Order of two Bloch levels at X in an orthorhombic lattice with space group Pnma

A particle in the infinite continuum has H = −∇² + V, with

V = −C₁ − 0.5 C₂ + C₃
C₁ = cos x cos z
C₂ = sin y sin z
C₃ = sin x sin y cos z

The coordinates are the phases bᵢ·r of the cell's reciprocal basis, so ∇² = ∂x² + 1.5∂y² + 2∂z², with energies in units of ħ²b₁²/2m. Reciprocal vectors G = (h, j, l) have integer entries, and |G|² = h² + 1.5j² + 2l².

At Bloch vector k = (1/2, 0, 0), sector A is even under (x, y, z) → (−x + π, y + π, z + π), and odd under (x, −y + π, z). Sector B is odd under (−x + π, −y, z + π) and (−x + π, y + π, z + π). Bound their lowest levels, E_A and E_B, and Δ = E_B − E_A.

Bounds are rounded outwards (lower ones down, upper ones up), and each term in a sum's upper bound is rounded up. Percentages, and bounds on Δ for this V, come from the printed numbers.

Term by term V ≥ −(1×1 + 0.5×1 + 1×1) = −2.5, and subdividing the cell proves V ≥ v = −1.51.

Sector A has symmetrized waves of kinetic energy 1.75, 3.75, 3.75, …, of which nine are needed.

function | kinetic energy t | mean square
f₁ = cos(x/2) cos y − sin(x/2) cos y | 1.75 | 1/2
f₂ = cos(x/2 + z) cos y + sin(x/2 − z) cos y | 3.75 | 1/2
f₃ = sin(x/2 + z) cos y + cos(x/2 − z) cos y | 3.75 | 1/2
f₄ = cos(3x/2 + z) cos y − sin(3x/2 − z) cos y | 5.75 | 1/2
f₅ = sin(3x/2 + z) cos y − cos(3x/2 − z) cos y | 5.75 | 1/2
f₆ = sin(x/2 + z) sin 2y − cos(x/2 − z) sin 2y | 8.25 | 1/2
f₇ = cos(x/2 + z) sin 2y − sin(x/2 − z) sin 2y | 8.25 | 1/2
f₈ = sin(3x/2 + z) sin 2y + cos(3x/2 − z) sin 2y | 10.25 | 1/2
f₉ = cos(3x/2 + z) sin 2y + sin(3x/2 − z) sin 2y | 10.25 | 1/2

C₁f₁ = (1/4) f₂ + (1/4) f₃ + (1/4) f₄ − (1/4) f₅
C₂f₁ = (1/4) f₆ + (1/4) f₇
C₃f₁ = (1/8) f₆ − (1/8) f₇ + (1/8) f₈ + (1/8) f₉
Vf₁ = −0.25 f₂ − 0.25 f₃ − 0.25 f₄ + 0.25 f₅ − 0.25 f₇ + 0.125 f₈ + 0.125 f₉

So f₁ has energy θ = 1.75, and squared couplings (after normalization) w₂ = 0.25² = 0.0625, w₃ = 0.25² = 0.0625, w₄ = 0.25² = 0.0625, w₅ = 0.25² = 0.0625, w₇ = 0.25² = 0.0625, w₈ = 0.125² = 0.015625 and w₉ = 0.125² = 0.015625. W = V − v is nonnegative with mean 1.51 in f₁, so Cauchy–Schwarz gives W ≥ |Wf₁⟩⟨Wf₁|/⟨f₁, Wf₁⟩ (Aronszajn). This rank-one term lifts the lowest level of −∇² + v from 0.24 to at least E, for any E between that and the next level, 2.24, at which Σ w/(t + v − E) ≤ 1.51²/(E − 0.24) − 1.51. At E = 1.53 the left side is 0.125/0.71 + 0.125/2.71 + 0.0625/5.21 + 0.03125/7.21 ≤ 0.177 + 0.047 + 0.012 + 0.005 = 0.241 and the right is at least 0.257, so E_A ≥ 1.53. V averages 0 in f₂, so f₁ + u f₂ has energy (1.75 − 0.5 u + 3.75 u²)/(1 + u²), and u = 0.12 gives E_A ≤ 1.72.

Sector B starts at t = 0.25, 1.75, 2.25, …, of which nine are needed.

function | t | mean square
g₁ = cos(x/2) − sin(x/2) | 0.25 | 1
g₂ = cos(x/2 + z) + sin(x/2 − z) | 2.25 | 1
g₃ = sin(x/2 + z) + cos(x/2 − z) | 2.25 | 1
g₄ = sin(x/2 + z) sin y − cos(x/2 − z) sin y | 3.75 | 1/2
g₅ = cos(x/2 + z) sin y − sin(x/2 − z) sin y | 3.75 | 1/2
g₆ = cos(3x/2 + z) − sin(3x/2 − z) | 4.25 | 1
g₇ = sin(3x/2 + z) − cos(3x/2 − z) | 4.25 | 1
g₈ = sin(3x/2 + z) sin y + cos(3x/2 − z) sin y | 5.75 | 1/2
g₉ = cos(3x/2 + z) sin y + sin(3x/2 − z) sin y | 5.75 | 1/2

C₁g₁ = (1/4) g₂ + (1/4) g₃ + (1/4) g₆ − (1/4) g₇
C₂g₁ = (1/2) g₄ + (1/2) g₅
C₃g₁ = (1/4) g₄ − (1/4) g₅ + (1/4) g₈ + (1/4) g₉
Vg₁ = −0.25 g₂ − 0.25 g₃ − 0.5 g₅ − 0.25 g₆ + 0.25 g₇ + 0.25 g₈ + 0.25 g₉

Here θ = 0.25, and w₂ = 0.25² = 0.0625, w₃ = 0.25² = 0.0625, w₅ = 0.5²/2 = 0.125, w₆ = 0.25² = 0.0625, w₇ = 0.25² = 0.0625, w₈ = 0.25²/2 = 0.03125 and w₉ = 0.25²/2 = 0.03125. Now W has mean 1.51, and E = 0 lies between −1.26 and 0.24. The sum is 0.125/0.74 + 0.125/2.24 + 0.125/2.74 + 0.0625/4.24 ≤ 0.169 + 0.056 + 0.046 + 0.015 = 0.286, against 1.51²/1.26 − 1.51 ≥ 0.299, so E_B ≥ 0. V averages 0 in g₅, so g₁ + u g₅ has energy (0.25 − 0.5 u + 1.875 u²)/(1 + 0.5 u²), and u = 0.14 gives E_B ≤ 0.22.

So far −1.72 ≤ Δ ≤ −1.31, which already puts B lower. Now let P project on a sector's n functions of least kinetic energy, listed above or not. Ritz's upper bound ignores the rest. Schur's lower bound keeps the couplings to them, but lowers V to −1.51 among them. Aronszajn's lowers W = V + 1.51 ≥ 0 to WP(PWP)⁻¹PW, and also bounds the second level, which Temple's inequality needs.

sector | n | Ritz (upper) | Schur | Aronszajn | Temple | (upper − best lower)/splitting | time
A | 1 | 1.75 | 1.51 | 1.54 | 1.04 | 14% | 4 ms
A | 4 | 1.688 | 1.624 | 1.627 | 1.559 | 4.0% | 4 ms
A | 11 | 1.6487 | 1.6433 | 1.6435 | 1.6265 | 0.34% | 5 ms
A | 26 | 1.64436 | 1.64421 | 1.64421 | 1.64330 | 0.0098% | 7 ms
A | 58 | 1.64423139 | 1.64423065 | 1.64423066 | 1.64422162 | 4.8×10⁻⁵% | 13 ms
B | 1 | 0.25 | −0.03 | 0.00 | no bound | 16% | 4 ms
B | 5 | 0.19 | 0.07 | 0.08 | −0.08 | 7.2% | 5 ms
B | 12 | 0.1137 | 0.1113 | 0.1114 | 0.1010 | 0.15% | 4 ms
B | 30 | 0.11216 | 0.11172 | 0.11173 | 0.10855 | 0.028% | 7 ms
B | 70 | 0.11177234 | 0.11177181 | 0.11177181 | 0.11176324 | 3.5×10⁻⁵% | 18 ms

Hence −1.53245958 ≤ Δ ≤ −1.53245832, and B is lower. Among all the levels at this k (uncertified), E_A is shared by bands 5 and 6 and E_B is shared by bands 1 and 2.

First-order perturbation theory gives Δ = −1.5. Second order gives 1.75 − 0.125/2 − 0.125/4 − 0.0625/6.5 − 0.03125/8.5 ≈ 1.64296 for A, which is provably too low, by about 0.083% of |Δ|. For B it gives 0.25 − 0.125/2 − 0.125/3.5 − 0.125/4 − 0.0625/5.5 ≈ 0.10917, which is provably too low, by about 0.17% of |Δ|.

By Hellmann–Feynman, ⟨C⟩ is a level's slope in that term's amplitude. Every term has mean 0 in f₁ and g₁. The means in the converged states are uncertified, and the last column is proved.

term | mean in state A | in state B | Δ without the term
C₁ | 0.18 | 0.18 | [−1.54, −1.53]
C₂ | 0.02 | 0.07 | [−1.53, −1.52]
C₃ | −0.02 | −0.06 | [−1.52, −1.51]